Effective mass along ∇x from the ground state's density, in a base-centred orthorhombic lattice with space group Ccc2

In the infinite continuum, H = −∇² + (∇²√ρ)/√ρ has ground state √ρ, where

ρ = 1 + 0.3 C₁ − 0.8 C₂ − 0.2 C₃
C₁ = cos x cos y
C₂ = sin x sin y cos z
C₃ = sin 2z

The coordinates are the phases of the reciprocal basis vectors, in which ∇² = ∂x² + 0.75∂y² + 1.25∂z². For small k along ∇x the lowest band is φ|k|². Bound φ = m/m*, which is also a mean-field condensate's superfluid fraction at this density.

Bounds are rounded outwards (lower ones down, upper ones up). Percentages come from the printed numbers.

For periodic u, the state √ρ exp(iκ(x + u)) has energy κ²J, where J = ⟨ρ|∇(x + u)|²⟩ is a mean over the cell. The best u is exact to order κ², so φ = min J. Subdividing the cell proves 0.11 ≤ ρ ≤ 1.89, so φ ≥ 0.11. By Cauchy–Schwarz, any conserved current also gives a lower bound. A uniform one gives φ ≥ 1/⟨1/ρ⟩ ≥ 0.83, and straight streamlines (Leggett) the mean of each line's harmonic mean, φ ≥ 0.88. At fixed x, ρ averages to 1, so no u(x) improves on φ ≤ 1.

Any u has a residual r = ∇·ρ∇(x + u), and correcting it would lower J by exactly ⟨r (−∇·ρ∇)⁻¹ r⟩. Replacing ρ there by its extremes puts the minimum between J − R/0.11 and J − R/1.89, where R = ⟨r (−∇²)⁻¹ r⟩. These eleven waves are needed, with −∇²f = tf:

wave | t | mean square
f₁ = sin x cos y | 1.75 | 1/4
f₂ = cos x sin y cos z | 3 | 1/8
f₃ = cos x sin y sin z | 3 | 1/8
f₄ = sin 2x | 4 | 1/2
f₅ = sin 2y cos z | 4.25 | 1/4
f₆ = sin x cos y sin 2z | 6.75 | 1/8
f₇ = sin 2x cos 2y | 7 | 1/4
f₈ = cos 2x sin 2y cos z | 8.25 | 1/8
f₉ = sin 2x cos 2z | 9 | 1/4
f₁₀ = sin 2x cos 2y cos 2z | 12 | 1/8
f₁₁ = cos x sin y sin 3z | 13 | 1/8

∇x·∇C₁ = −f₁, ∇x·∇C₂ = f₂ and ∇x·∇C₃ = 0. So u = 0 has r = −0.3 f₁ − 0.8 f₂ and R = 0.3²×(1/4)/1.75 + 0.8²×(1/8)/3 ≈ 0.03952, giving 0.640 ≤ φ ≤ 0.980, which gains nothing from below. Next vary u in f₁ and f₂.

−∇·(C₁∇f₁) = (1/2) f₄ + (7/8) f₇
−∇·(C₂∇f₁) = (3/8) f₅ − (7/8) f₈
−∇·(C₃∇f₁) = (7/4) f₆
−∇·(C₁∇f₂) = (11/16) f₅ + (19/16) f₈
−∇·(C₂∇f₂) = (1/4) f₄ − (7/16) f₇ + (9/16) f₉ − (3/4) f₁₀
−∇·(C₃∇f₂) = (1/4) f₃ + (11/4) f₁₁

With coefficients c₁ and c₂, J = 1 + 0.15 c₁ + 0.2 c₂ + 0.4375 c₁² + 0.375 c₂². Near its minimum, u = −0.17 f₁ − 0.27 f₂ has J ≈ 0.9605 and
r = −0.0025 f₁ + 0.01 f₂ − 0.0135 f₃ − 0.0285 f₄ + 0.0046875 f₅ − 0.0595 f₆ + 0.139125 f₇ + 0.2151875 f₈ − 0.1215 f₉ + 0.162 f₁₀ − 0.1485 f₁₁.
Then R ≈ 0.00247 (its largest parts being 28% from f₈, 28% from f₇ and 17% from f₉), so 0.938 ≤ φ ≤ 0.960. The best u has the symmetry of ∇x·∇ρ, and all such waves up to a cutoff give:

symmetrized waves in u | J ≤ | φ ≥ | φ ≤ | width/(1 − φ) | time
3 with t ≤ 3 | 0.961 | 0.938 | 0.960 | 52% | 1 ms
8 with t ≤ 6.75 | 0.961 | 0.939 | 0.960 | 49% | 0.9 ms
19 with t ≤ 11 | 0.9584 | 0.9518 | 0.9580 | 15% | 5 ms
43 with t ≤ 19 | 0.95759 | 0.95653 | 0.95753 | 2.3% | 2 ms
95 with t ≤ 31.75 | 0.95744 | 0.95722 | 0.95743 | 0.49% | 7 ms
210 with t ≤ 53 | 0.957406 | 0.957378 | 0.957404 | 0.061% | 10 ms
464 with t ≤ 90.25 | 0.9574007 | 0.9573977 | 0.9574006 | 0.0068% | 32 ms

So 1.0444948 ≤ m*/m ≤ 1.0444981. Second order in ρ − 1 gives 1 − 0.03952, which is provably too high, by about 7.2% of 1 − φ. Along ∇y, φ lies in [0.9681, 0.9682], so that direction is lighter. Along ∇z, φ lies in [0.9405, 0.9406], so that direction is heavier.

Changing the modulation gives:

ρ | second order | certified φ
1 + 0.15 C₁ − 0.4 C₂ − 0.1 C₃ | 0.9901 | [0.9899, 0.9900]
1 − 0.8 C₂ − 0.2 C₃ | 0.9733 | [0.9713, 0.9714]
1 + 0.3 C₁ − 0.2 C₃ | 0.9871 | [0.9869, 0.9870]
1 + 0.3 C₁ − 0.8 C₂ | 0.9605 | [0.9578, 0.9579]